Ranking seven arrangements of BH₂⁵⁺ at R = 2 bohr

Two electrons move in the continuum around fixed charges Z = 5, 1 and 1. In atomic units Ĥ is the sum of h = −∇²/2 − ΣZ/r for each electron and the Coulomb energies among the electrons and among the centres. With R = 2, the shapes are:
(a) H(1), B and H(2) lie on a line in that order, with spacing R (D∞h)
(b) B, H(1) and H(2) lie on a line in that order, with spacing R (C∞v)
(c) H(1) and H(2) are each a distance R from B, at an angle of 90° (C2v, in the yz plane)
(d) B and H(2) are each a distance R from H(1), at an angle of 90° (Cs)
(e) H(1) and H(2) are each a distance R from B, at an angle of 120° (C2v, in the yz plane)
(f) B and H(2) are each a distance R from H(1), at an angle of 120° (Cs)
(g) B, H(1) and H(2) form an equilateral triangle of side R (C2v, in the yz plane)
How are their lowest singlets and triplets ordered?

Bounds are rounded outwards (lower ones down, upper ones up). Widths come from the printed bounds.

Each shape's own Coulomb energy, and certified bounds on its lowest one-electron levels, are:

shape | centres' energy | lower bounds on the levels of h
(a) | 2·5/2 + 1/4 = 5.25 | 1σg −13.505, 1σu −4.261, 2σg −4.153
(b) | 1/2 + 5/2 + 5/4 = 4.25 | 1σ −13.253, 2σ −4.157, 1π −3.851
(c) | 2·5/2 + 1/2.828 ≈ 5.354 | 1a₁ −13.507, 2a₁ −4.382, 1b₂ −4.190
(d) | 1/2 + 5/2 + 5/2.828 ≈ 4.768 | 1a′ −13.357, 2a′ −4.283, 3a′ −3.968
(e) | 2·5/2 + 1/3.464 ≈ 5.289 | 1a₁ −13.504, 2a₁ −4.288, 1b₂ −4.228
(f) | 1/2 + 5/2 + 5/3.464 ≈ 4.443 | 1a′ −13.291, 2a′ −4.203, 3a′ −3.893
(g) | 1/2 + 2·5/2 = 5.5 | 1a₁ −13.502, 2a₁ −4.486, 1b₂ −4.145

The electrons' repulsion is positive, so filling those levels gives a lower bound, called bare. Bazley's bound restores part of the repulsion, by the Cauchy–Schwarz inequality 1/r₁₂ ≥ (Q r₁₂ Q)⁻¹ on a set Q of orbital pairs. Correlated Gaussians give the upper bound. If that lies below Bazley's bound ρ on the next level of the same symmetry (or a later one, if several are treated together), their residual, weighted by the inverse kinetic energy, gives a third lower bound (Temple and Lehmann). The lowest singlet has no node and so is totally symmetric, while for other spins the lower bounds are taken over every symmetry and Gaussians are tried in the likeliest. The leading configurations' weights are uncertified. Energies below include the centres' own, unrounded. Each enclosure's width is divided by the difference between the table's highest and lowest upper bounds, and braces group overlapping enclosures.

singlet | lowest found | bare | Bazley | best enclosure | width
(a) | ¹Σg⁺ (1σg)² 98% | −21.760 | −18.978 | [−18.7810919, −18.7810820] | 0.0013%
(b) | ¹Σ⁺ (1σ)² 98% | −22.256 | −19.477 | [−19.2820203, −19.2819773] | 0.0057%
(c) | ¹A₁ (1a₁)² 98% | −21.661 | −18.881 | [−18.678709, −18.678685] | 0.0032%
(d) | ¹A′ (1a′)² 98% | −21.947 | −19.173 | [−18.9715764, −18.9715632] | 0.0018%
(e) | ¹A₁ (1a₁)² 98% | −21.720 | −18.944 | [−18.7430105, −18.7429660] | 0.0059%
(f) | ¹A′ (1a′)² 98% | −22.139 | −19.364 | [−19.16604160, −19.16603170] | 0.0013%
(g) | ¹A₁ (1a₁)² 98% | −21.504 | −18.730 | [−18.53289254, −18.53288528] | 0.00097%

So (b) < (f) < (d) < (a) < (e) < (c) < (g), with (b) the lowest of these by at least 0.11593570. Of 21 comparisons with the upper bounds, the bare bounds settle 0, Bazley's 14 and the best 21. Without the centres' energy the order is (g) < (c) < (e) < (a) < (d) < (f) < (b).

triplet | lowest found | bare | Bazley | best enclosure | width
(a) | ³Σg⁺ 1σg 2σg 97% | −12.516 | −11.534 | [−11.524655, −11.524467] | 0.025%
(b) | ³Σ⁺ 1σ 2σ 93% | −13.160 | −12.273 | [−12.265328, −12.264469] | 0.12%
(c) | ³A₁ 1a₁ 2a₁ 94% | −12.536 | −11.622 | [−11.609264, −11.608782] | 0.065%
(d) | ³A′ 1a′ 2a′ 93% | −12.873 | −11.986 | [−11.97833, −11.97634] | 0.27%
(e) | ³A₁ 1a₁ 2a₁ 92% | −12.504 | −11.590 | [−11.579978, −11.579298] | 0.092%
(f) | ³A′ 1a′ 2a′ 93% | −13.051 | −12.164 | [−12.15741, −12.15626] | 0.16%
(g) | ³A₁ 1a₁ 2a₁ 95% | −12.488 | −11.594 | [−11.587115, −11.586669] | 0.060%

So (b) < (f) < (d) < (c) < (g) < (e) < (a), with (b) the lowest of these by at least 0.107059. Of 21 comparisons with the upper bounds, the bare bounds settle 0, Bazley's 20 and the best 21. Without the centres' energy the order is (g) < (c) < (e) < (a) < (d) < (f) < (b).